Blume–Capel model on the stuffed honeycomb lattice, with J₁, J₁′, h and D

The infinite stuffed honeycomb lattice consists of the integer points (x, y), of type A where x − y is divisible by 3 and B elsewhere, with metric R² = x² + xy + y². Each site has a spin S = 0 or ±1, and H = Σ J SᵢSⱼ + Σ D Sᵢ² − Σ h Sᵢ, counting each pair once, with couplings labelled by symmetry class.

class | R² | example | pairs per site
1 | 1 | (0,0) to (1,0), A–B | 2
1′ | 1 | (1,0) to (0,1), B–B | 1

Bound the ground-state energy per site, E₀, for (J₁, J₁′, h, D) = (−3, 1, 2, 1), (3, 3, 5, 1), (10, 9, 55, 6) and (10, 8, 1, 12).

With spatial averages M = ⟨S⟩, Q = ⟨S²⟩ and C = ⟨SᵢSⱼ⟩, the energy per site is E = 2J₁C₁ + J₁′C₁′ − (1/3)hM_A − (2/3)hM_B + (1/3)DQ_A + (2/3)DQ_B. An inequality that holds in every state of a small cluster can be averaged over all the cluster's symmetry images. That makes it a linear constraint on these moments in any configuration, periodic or not. Below, a, b, c, … are the values on a cluster's sites, in order, and brackets give the classes of their pairs. Each step adds a constraint that the last optimum violates, and minimizes E again. The steps were picked from a wider search, with the final certificate known.

For (−3, 1, 2, 1), E = −(2/3)M_A − (4/3)M_B + (1/3)Q_A + (2/3)Q_B − 6C₁ + C₁′. Term by term, E ≥ −9 at the moments (M_A, M_B, Q_A, Q_B, C₁, C₁′) = (1, 1, 0, 0, 1, −1).
On the site a (1,0) [type B], the integer N = a has ⟨N⟩ = M_B and ⟨N²⟩ = Q_B, so N(N−1) ≥ 0 gives L₁ = −M_B + Q_B ≥ 0. It was −1 at the last optimum; now linear programming gives E ≥ −25/3 at (1, 1, 0, 1, 1, −1).
On (0,0) [type A], (a)(a−1) ≥ 0 gives L₂ = −M_A + Q_A ≥ 0. It was −1; now E ≥ −8 at (1, 1, 1, 1, 1, −1).
On (1,0), (0,1) [types BB; in class 1′], (a+b)(a+b−1) ≥ 0 gives L₃ = −M_B + Q_B + C₁′ ≥ 0. It was −1; now E ≥ −7 at (1, 1, 1, 1, 1, 0).
On the sites of L₃, (a+b−1)(a+b−2) ≥ 0 gives L₄ = 1 − 3M_B + Q_B + C₁′ ≥ 0. It was −1; now E ≥ −41/6 at (1, 1/2, 1, 1, 1, −1/2).
On (0,0), (1,0) [types AB; in class 1], (a−b)(a−b−1) ≥ 0 gives L₅ = −M_A + M_B + Q_A + Q_B − 2C₁ ≥ 0. It was −1/2; now E ≥ −13/2 at (1/2, 1/2, 1, 1, 1, −1/2).
On the sites of L₃, −a − b + ab ≥ −1 in all 3² states, so L₆ = 1 − 2M_B + C₁′ ≥ 0. It was −1/2; now E ≥ −6 at (1, 1, 1, 1, 1, 1).
The certificate is E + 6 = (2/3)L₅ + L₆ + (1/3)(1 − Q_A) + (14/3)(1 − C₁), in which no term is negative. From above, a search of periodic cells suggests S = +1 everywhere. Per cell SᵢSⱼ sums to 6 over 6 and 3 over 3 pairs, which matches the optimum, so E₀ = −6.
Relative to the ordering energy (a uniformly random configuration’s energy minus this one’s), 2/3 + 6 = 20/3, the gap went 45%, 35%, 30%, 15%, 13%, 7.5%, 0, and dropping one constraint reopens it to 10% (L₅) or 7.5% (L₆). For general couplings the multipliers are (h + D − 3J₁′)/3 on L₁, (3J₁′ − h + D)/3 on L₅, J₁′ on L₆, (2h − 3J₁′ − D)/3 on (1 − M_A), (3J₁′ − h)/3 on (1 − Q_A) and (2h − 6J₁ − 6J₁′ − 2D)/3 on (1 − C₁). Varying h alone, the proof holds for 2 ≤ h ≤ 3.

For (3, 3, 5, 1), E = −(5/3)M_A − (10/3)M_B + (1/3)Q_A + (2/3)Q_B + 6C₁ + 3C₁′. With L₁ to L₆, E ≥ −29/3 at (1, 0, 1, 1, −1, −1).
On the sites of L₅, (a+b)(a+b−1) ≥ 0 gives L₇ = −M_A − M_B + Q_A + Q_B + 2C₁ ≥ 0. It was −1; now E ≥ −8 at (0, 0, 1, 1, −1, −1).
On the equilateral triangle a (0,0), b (1,0), c (0,1) [types ABB; ab, ac in class 1; bc in 1′], (a+b+c)(a+b+c−1) ≥ 0 gives L₈ = −M_A − 2M_B + Q_A + 2Q_B + 4C₁ + 2C₁′ ≥ 0. It was −3; now E ≥ −23/6 at (1, 1/2, 1, 1, −1/4, 0).
On the sites of L₅, −a − b + ab ≥ −1 in all 3² states, so L₉ = 1 − M_A − M_B + C₁ ≥ 0. It was −3/4; now E ≥ −11/3 at (1, 0, 1, 1, 0, −1).
The certificate is E + 11/3 = (1/9)L₆ + (13/9)L₈ + (2/9)L₉ + (10/9)(1 − Q_A) + (20/9)(1 − Q_B). Take S = −1 on type A and S = +1 on type B. Per cell SᵢSⱼ sums to −6 over 6 and 3 over 3 pairs, and the moments are (−1, 1, 1, 1, −1, 1), so E₀ = −11/3.
Relative to the ordering energy, 2/3 + 11/3 = 13/3, the gap went 138%, 100%, 3.8%, 0, and dropping one constraint reopens it to 1.3% (L₆), 100% (L₈) or 3.8% (L₉).

For (10, 9, 55, 6), E = −(55/3)M_A − (110/3)M_B + 2Q_A + 4Q_B + 20C₁ + 9C₁′. With L₁ to L₉, E ≥ −49/2 at (1/2, 1/2, 1/2, 1/2, 0, 0).
On the sites of L₈, (a+b+c−1)(a+b+c−2) ≥ 0 gives L₁₀ = 2 − 3M_A − 6M_B + Q_A + 2Q_B + 4C₁ + 2C₁′ ≥ 0. It was −1; now E ≥ −71/3 at (0, 1, 0, 1, 0, 1).
The certificate is E + 71/3 = (4/3)L₁ + (1/6)L₂ + (22/3)L₆ + L₇ + (44/3)L₉ + (5/6)L₁₀. Take S = 0 on type A and S = +1 on type B. Per cell SᵢSⱼ sums to 0 over 6 and 3 over 3 pairs, which matches the optimum, so E₀ = −71/3.
Relative to the ordering energy, 4 + 71/3 = 83/3, the gap went 3.0%, 0, and dropping one constraint reopens it to 5.4% (L₆), 23% (L₉) or 3.0% (L₁₀). Dropping just L₁, L₂ or L₇ costs nothing. As C₁′ = 1 − L₁ − L₆ − L₇ − 2L₉ + L₁₀, and C₁′ ≤ 1 always, any configuration within ε of E₀ has 1 − ε ≤ C₁′ ≤ 1.

For (10, 8, 1, 12), E = −(1/3)M_A − (2/3)M_B + 4Q_A + 8Q_B + 20C₁ + 8C₁′. With L₁ to L₁₀, E ≥ −15 at (−1, −1, 0, 0, −1, 1/2).
On the sites of L₅, (a+b)(a+b+1) ≥ 0 gives L₁₁ = M_A + M_B + Q_A + Q_B + 2C₁ ≥ 0. It was −4; now E ≥ −79/9 at (1/3, −1, 1, 1, −2/3, −1).
On the sites of L₈, (a+b+c)(a+b+c+1) ≥ 0 gives L₁₂ = M_A + 2M_B + Q_A + 2Q_B + 4C₁ + 2C₁′ ≥ 0. It was −10/3; now E ≥ −4 at (0, 0, 1, 1, −1, 1/2).
On the sites of L₈, 2a² + b² + c² + 3ab + 3ac + 2bc ≥ 0 in all 3³ states, so L₁₃ = Q_A + Q_B + 3C₁ + C₁′ ≥ 0. It was −1/2; now E ≥ −2 at (1, −1/2, 1, 1/2, −1/2, 0).
The certificate is E + 2 = (7/6)L₈ + (5/6)L₁₂ + 4L₁₃ + 2(1 − Q_A). Take S = −1 where x − y ≡ 2 mod 3; S = +1 for 0; otherwise S = 0 (3-site cell). Per cell SᵢSⱼ sums to −3 over 6 and 0 over 3 pairs, which matches the optimum, so E₀ = −2.
Relative to the ordering energy, 8 + 2 = 10, the gap went 130%, 68%, 20%, 0, and dropping one constraint reopens it to 12% (L₈), 14% (L₁₂) or 20% (L₁₃). For general couplings the multipliers are (2D − 3J₁′)/3 on L₇, (3J₁′ + h + D − 3J₁)/6 on L₈, (3J₁′ − 2D)/3 on L₉, (3J₁′ + D − 3J₁ − h)/6 on L₁₂, (6J₁ − 3J₁′ − 2D)/3 on L₁₃ and J₁ − J₁′ on (1 − Q_A). Varying h alone, the proof holds for −6 ≤ h ≤ 6. Above 6 the structure is beaten by S = −1 on type A and S = +1 on type B, with moments (−1, 1, 1, 1, −1, 1).

The searches whose results were kept took 0.2 s.